Two electrons in a plane and a fixed charge of −0.5 in a trap, odd under reflection: finding a lower bound with a short, complete proof

Electrons 1 and 2 move in the xy plane around a fixed centre of charge −0.5. Their distances from it are a and b, and from each other u, and ∇ acts on the coordinates of both. A harmonic trap of frequency 0.06 pulls both towards the centre. E is the lowest level with orbital angular momentum 0 whose spatial wave function is odd under y → −y. In atomic units
  H = −∇²/2 + V, with V = 1/(2a) + 1/(2b) + 1/u + 9a²/5000 + 9b²/5000.
A large variational calculation gives E ≈ 0.537115 (computed). The task is to prove a lower bound without a basis set.

Use Hylleraas's coordinates s = a + b, t = a − b and u. Let p = ab, and let c = (a² + b² − u²)/(2ab) be the cosine of the angle at the centre. So V = 1/u + s/(2p) + 9s²/10000 + 9t²/10000, and the configurations are |t| ≤ u ≤ s. The Cartesian coordinates x₁, y₁, x₂, y₂ are measured from the centre. The lowest state is unique and has no nodes beyond those that its symmetry forces, so it is χ times a function of s, t and u that is even in t, where χ = x₁y₂ − y₁x₂. As ∇²χ = 0, ∇²(χf) = χΔf, where Δf = ∇²f + 2∇χ·∇f/χ. Then
  |∇s|² = 2, |∇t|² = 2, |∇u|² = 2, ∇s·∇t = 0, ∇s·∇u = s(1 − c)/u, ∇t·∇u = t(1 + c)/u, Δs = 3s/p, Δt = −3t/p, Δu = 6/u.

The local energy of φ = χ exp(−S) is
  W = Hφ/φ = V + ΔS/2 − |∇S|²/2.
For any state ψ of this form, integration by parts gives ⟨ψ|H − W|ψ⟩ = ∫|∇ψ − ψ∇φ/φ|²/2 ≥ 0, so E ≥ inf W (Barta's inequality). Here S must be finite inside the region. It may have cusps, but no kink across a surface, which would add a delta function to W. To be checked by hand, the proof must be short, so allow at most 45 terms in the numerator of W minus a constant, as one fraction in s, t and u. Limits are for ε → 0⁺. Proved bounds are rounded outwards.

A beam search adds simple terms to S one at a time, within that limit, with constants sized from the variational calculation. At each step it keeps up to three forms of S, judged by their gap to the computed E and the length of the numerator, and in all it tries about 120. The steps below retrace the start of the winning form, and show in hindsight that all but the last fall short of the final bound. Each new term is compared with others that are picked afterwards, from those that do clearly worse, or from the best few of those that are too long for the search.

Start with S = αs + β(a² + b²), for which
  W = 1/u + 8β + (3α + 1)s/(2p) + 9s²/10000 + 9t²/10000 − (α + βa + βb)² − (βa − βb)².
A search over simple configurations finds one that bounds inf W from above.
  At s = 15, t = 5, u = 15 (in line on opposite sides of the centre), W is W₁ = −α² − 30αβ − 250β² + 9α/20 + 8β + 53/120.
So inf W ≤ W₁ = 1219/2400 − (40α + 600β − 9)²/1600 − (40β − 1)²/64. Whatever the coefficients, that is at most 0.508.

Some candidates for a term γf, with all the coefficients optimized (computed):
  f | terms in the numerator | best γ | inf W
  1/(50 + s + u) | 75 | 650 | 0.526
  t²/(100 + s²) | 41 | 0.61 | 0.500
  s² | 10 | no gain (meaning under about 1% of what is left to gain)
  st²/(s² + t²) | 24 | 0.025 | 0.499
  u | 13 | −0.12 | 0.518
  su | 20 | no gain
Another candidate within the limit, ln(30 + s + u), does better at this step. But the winning form has f = u, for which Δf = 6/u, so that S = αs + β(a² + b²) + γu.
The winning form has two more terms, t²/s and ln(10 + u), which raise inf W to about 0.5305 (computed). But no short proof is found beyond this step, so stop here.
This step's optimum has α ≈ −0.0994, β ≈ 0.0300 and γ ≈ −0.116. To leave room to round the coefficients, aim for E ≥ 0.516. No short proof of that is found, so settle for E ≥ 0.51. The best bound proved along the way is E ≥ 0.524, with S = −s/10 + 3(a² + b²)/100 − 3u/25 + t²/(20s), but its proof is not short enough to check by hand.

Round the coefficients to fractions one at a time, optimizing the rest again. Repeat with larger denominators, and keep the shortest proof found. With S = −s/10 + 3(a² + b²)/100 − 3u/25,
  ∂S/∂s = −1/10 + 3a/100 + 3b/100
  ∂S/∂t = 3a/100 − 3b/100
  ∂S/∂u = −3/25
  ΔS = −18/(25u) + 12/25 − 3s/(10p)
Multiply W − 0.51 by D = 10000u(s² − t²), which is positive, one part at a time:
  D(V − 0.51) = 10000s² + 20000su − 10000t² − 5100s²u + 5100t²u + 9s⁴u − 9t⁴u
  DΔS/2 = −3600s² − 6000su + 3600t² + 2400s²u − 2400t²u
  D|∇S|²/2 = u(10 − 3s)²(s² − t²) + 24s(10 − 3s)(u² − t²) + 9t²u(s² − t²) − 72t²(s² − u²) + 144u(s² − t²)
    = 244s²u − 240st² + 240su² − 244t²u − 60s³u − 72s²u² + 60st²u + 72t²u² + 9s⁴u − 9t⁴u
  N = D(W − 0.51) = 6400s² + 14000su − 6400t² − 2944s²u + 240st² − 240su² + 2944t²u + 60s³u + 72s²u² − 60st²u − 72t²u²
Using the symmetry, put t = svw and u = sv, with s ≥ 0, 0 ≤ v ≤ 1 and 0 ≤ w ≤ 1. Then
  N = 4s²N₁
  N₁ = 1600 + 3500v − 736sv + 15s²v − 60sv² + 18s²v² − 1600v²w² + 60sv²w² + 736sv³w² − 15s²v³w² − 18s²v⁴w²
    = 14v(1 − v²w²)(14 − s)² + 16(1 − v²w²)(10 − sv)² + v(1 + 2v)(1 − vw²)(14 − s)² + v(1 − v)(392 + 4s + 32svw² + s²v²w²) + s²v²w²(1 − v²) + 168v + 196v²w² + 3136v³w²
In the final forms, every term is a product of squares and of factors that are nonnegative in the allowed ranges, so W ≥ 0.51 everywhere, and E ≥ 0.51.